Sturm sequences for five atoms in a Kerr cavity with four excitations

A boson a and a spin 5/2 have H = Ua†²a² + δa†a + g(a†S⁻ + aS⁺), with a†a + Sᶻ = 3/2. Enclose the two lowest levels E₀ and E₁ for
  (a) U = −2, δ = −6, g = 1
  (b) U = 3, δ = 8, g = 3
  (c) U = −2, δ = 1, g = 3
  (d) U = 3, δ = −6, g = 2

Bounds are rounded outwards (lower ones down, upper ones up), and square roots are rounded up. Percentages come from the rounded numbers as printed, and are rounded up.

(a) In the states with k photons, for k = 0 to 4, H is tridiagonal, and the squared element from k to k + 1 is cₖ = g²(k + 1)(4 − k)(k + 2). The diagonal is d = (0, −6, −16, −30, −48), and c = (8, 18, 24, 20). With √c ≤ (2.9, 4.3, 4.9, 4.5), Gershgorin gives E₀ ≥ −52.5. Gaussian elimination writes H − E as a sum of squares, weighted by the pivots q₀ = d₀ − E and qₖ₊₁ = dₖ₊₁ − E − cₖ/qₖ. By Sylvester's law of inertia, as many are negative as there are levels below E. They are exact fractions, shown rounded:
E | pivots (rounded) | levels below E
−49.1 | 49.10, 42.94, 32.68, 18.37, 0.01 | 0
−49 | 49.00, 42.84, 32.58, 18.26, −0.10 | 1
−30.6 | 30.60, 24.34, 13.86, −1.13, 0.27 | 1
−30.5 | 30.50, 24.24, 13.76, −1.24, −1.43 | 2
So −49.1 < E₀ < −49 and −30.6 < E₁ < −30.5. E₁ − E₀ is 18.5 to within 0.6%.

(b) The diagonal is d = (0, 8, 22, 42, 68), and c = (72, 162, 216, 180). With √c ≤ (8.5, 12.8, 14.7, 13.5), Gershgorin gives E₀ ≥ −13.3.
E | pivots (rounded) | levels below E
−7.8 | 7.80, 6.57, 5.14, 7.77, 52.64 | 0
−7.7 | 7.70, 6.35, 4.19, −1.91, 170.15 | 1
5.4 | −5.40, 15.93, 6.43, 3.02, 3.02 | 1
5.5 | −5.50, 15.59, 6.11, 1.14, −94.81 | 2
So −7.8 < E₀ < −7.7 and 5.4 < E₁ < 5.5. E₁ − E₀ is 13.2 to within 0.8%.

(c) The diagonal is d = (0, 1, −2, −9, −20), and c = (72, 162, 216, 180). With √c ≤ (8.5, 12.8, 14.7, 13.5), Gershgorin gives E₀ ≥ −37.2.
E | pivots (rounded) | levels below E
−32.3 | 32.30, 31.07, 25.09, 14.69, 0.05 | 0
−32.2 | 32.20, 30.96, 24.97, 14.55, −0.17 | 1
−17 | 17.00, 13.76, 3.23, −58.86, 0.06 | 1
−16.9 | 16.90, 13.64, 3.02, −63.56, −0.27 | 2
So −32.3 < E₀ < −32.2 and −17 < E₁ < −16.9. E₁ − E₀ is 15.3 to within 0.7%.

(d) The diagonal is d = (0, −6, −6, 0, 12), and c = (32, 72, 96, 80). With √c ≤ (5.7, 8.5, 9.8, 9), Gershgorin gives E₀ ≥ −24.3.
E | pivots (rounded) | levels below E
−18.7 | 18.70, 10.99, 6.15, 3.08, 4.77 | 0
−18.6 | 18.60, 10.88, 5.98, 2.55, −0.75 | 1
−7.6 | 7.60, −2.61, 29.18, 4.31, 1.04 | 1
−7.5 | 7.50, −2.77, 27.52, 4.01, −0.44 | 2
So −18.7 < E₀ < −18.6 and −7.6 < E₁ < −7.5. E₁ − E₀ is 11.1 to within 1.0%.